The ground-state spin of Ni₈Cr₂ as a 10-site fragment of the triangular lattice

Sites 1, 2, 3, 5, 6, 8, 9, 10 are Ni²⁺ (s = 1); sites 4, 7 are Cr³⁺ (s = 3/2). H = Σ J Sᵢ·Sⱼ over 15 bonds (model values, cm⁻¹):
J = 20 on 3–4, 4–5, 6–7, 7–8
J = 12 on 1–2, 9–10
J = 10 on 3–5, 5–6, 6–8
J = 8 on 1–3, 2–3, 4–6, 5–7, 8–9, 8–10
Without diagonalizing, which total spin from 0 to 11 has the least energy E(S)? M is the total Sᶻ.

Bounds are rounded outwards (lower ones down, upper ones up). Differences and the percentage come from the printed bounds.

Lieb–Mattis fails on the loop 1–2–3–1, with its 3 antiferromagnetic bonds. A best collinear state turns 2, 4, 7, 9 down and frustrates 1–3, 3–5, 5–6, 6–8, 8–10, for an energy −230 + 2×46 = −138 and |M| = 1.

S(A) sums the spins on the sites A, and a ⊗ b → c gives the sizes of two spins and of their sum. In a coupled state Sᵢ acts as gᵢS(A) (projection theorem), with g = 1 at first. Joining A to B adds the energy K times the product S(A)·S(B), where K = Σ J gᵢgⱼ over the bonds between them:
  Align S(3,5) to 2: g = 1/2, inner bonds 10×1 = 10.
  Align S(6,8) to 2: g = 1/2, inner bonds 10×1 = 10.
  S₁ with S₂, 1 ⊗ 1 → 0: product (0 − 2 − 2)/2 = −2, K = 12, energy −24.
  S₉ with S₁₀, 1 ⊗ 1 → 0: product (0 − 2 − 2)/2 = −2, K = 12, energy −24.
  S(6,8) with S₇, 2 ⊗ 3/2 → 1/2: product (0.75 − 6 − 3.75)/2 = −4.5, K = 2×20×(1/2) = 20, energy −90; g scales by (6 − 4.5)/0.75 = 2 and −1.
  S(3,5) with S₄, 2 ⊗ 3/2 → 1/2: product (0.75 − 6 − 3.75)/2 = −4.5, K = 2×20×(1/2) = 20, energy −90; g scales by (6 − 4.5)/0.75 = 2 and −1.
  S(3,4,5) with S(6,7,8), 1/2 ⊗ 1/2 → 1: product (2 − 0.75 − 0.75)/2 = 0.25, K = 2×8×(−1) + 10 = −6, energy −1.5.
So min E ≤ 2×10 − 2×24 − 2×90 − 1.5 = −209.5, with S = 1 carried by S(3…8). A matrix-product state certifies E(1) ≤ −214.37. Any sector with a lower bound above that is out.

Split H − 24M into solvable pieces, whose minima add up to a lower bound. M′ is a piece's own M:
  4 S₁·S₂ − 8M′ is least at 1 ⊗ 1 → 1: 4×(−1) − 8×1 = −12; likewise S₉·S₁₀
  (29/3) S₃·S₄ − (15/2)M′ is least at 1 ⊗ 3/2 → 1/2: (29/3)×(−5/2) − (15/2)×(1/2) = −335/12; likewise S₇·S₈
  (5/3) S₄·S₅ − (5/2)M′ is least at 3/2 ⊗ 1 → 1/2: (5/3)×(−5/2) − (5/2)×(1/2) = −65/12; likewise S₆·S₇
  (1/3) S₄·S(3,5) is least at 3/2 ⊗ 2 → 1/2: (1/3)×(−9/2) = −3/2; likewise S₇·S(6,8)
  4 S(1,2,3)² − 16M′ is least at spin 1: 4×2 − 16×1 = −8; likewise S(8,9,10)²
  5 S(3,4,5)² − (1/2)M′ is least at spin 1/2: 5×(3/4) − (1/2)×(1/2) = 7/2; likewise S(6,7,8)²
  (5/2) S(4,5,6)² − (15/2)M′ is least at spin 1/2: (5/2)×(3/4) − (15/2)×(1/2) = −15/8; likewise S(5,6,7)²
  3 S(4,7)·S(5,6) − 6M′ is least at 3 ⊗ 2 → 1: 3×(−8) − 6×1 = −30
Bonds in several pieces get their full J: 8 + 4 = 12 on 1–2; 10 + 29/3 + 1/3 = 20 on 3–4; 10 + 5 + 3 + 5/3 + 1/3 = 20 on 4–5; 5 + 3 = 8 on 4–6; 2×5 = 10 on 5–6 (and bonds equivalent by symmetry). The pieces' fields total 16 + 8 = 24 on 1, 2, 9, 10; 16 + 15/2 + 1/2 = 24 on 3, 8; 2×15/2 + 6 + 5/2 + 1/2 = 24 on 4, 5, 6, 7. Subtract the squares' s(s+1) terms, 657/4. The sum is −2×12 − 2×335/12 − 2×65/12 − 2×3/2 − 2×8 + 2×7/2 − 2×15/8 − 30 − 657/4 = −902/3, so at M = S, E(S) ≥ −902/3 + 24S. That reaches −214.37 at S ≈ 3.60, and excludes S ≥ 4.

A moment bound minimizes ⟨H⟩ requiring only ⟨O†O⟩ ≥ 0 for spin polynomials O of a given degree (at degree 3, scalars and vectors on connected sites), and that S² acts as S(S+1) in the moments used. Optimality adds two facts about a sector's lowest state: ⟨[H, Sᵢ·Sⱼ×Sₖ]⟩ = 0, and ⟨[O, [H, O]]⟩ ≥ 0 for O = Σ c Sᵢ·Sⱼ. Certified bounds on E(S) (costs are for S = 1), with a dash where one wasn't run:
S | multiplets | degree 1 (17 moments, <0.1 s) ≥ | degree 2 (290, 0.1 s) ≥ | + optimality (290, 0.2 s) ≥ | + degree 3 (1024, 1 s) ≥ | trial ≤
0 | 841 | −261.55 | −218.96 | −218.55 | −213.62 | −213.23
1 | 2257 | −257.48 | −215.21 | −214.92 | −214.40 | −214.37
2 | 3005 | −249.15 | −204.44 | −203.83 | −201.44 | −199.87
3 | 2989 | −236.64 | −188.97 | – | – | –
The spins not listed are already excluded.

Degree 1 removes none; degree 2 removes S = 2 and 3; optimality removes none; degree 3 removes S = 0. E(1) is enclosed to 0.03 cm⁻¹ (0.014% of 214.37). So the ground state has S = 1, as the collinear state suggests. The lowest level of another spin lies between −213.62 + 214.37 = 0.75 and −213.23 + 214.4 = 1.17 cm⁻¹ higher.

Uncertified mean ⟨Sᶻᵢ⟩ at M = S = 1 in the last relaxation (trial state in brackets): 0.0003 (0.00) on {1,2,9,10}, 0.60 (0.60) on {3,8}, −0.66 (−0.66) on {4,7}, 0.56 (0.56) on {5,6}. Over all sites they add up to M, apart from rounding.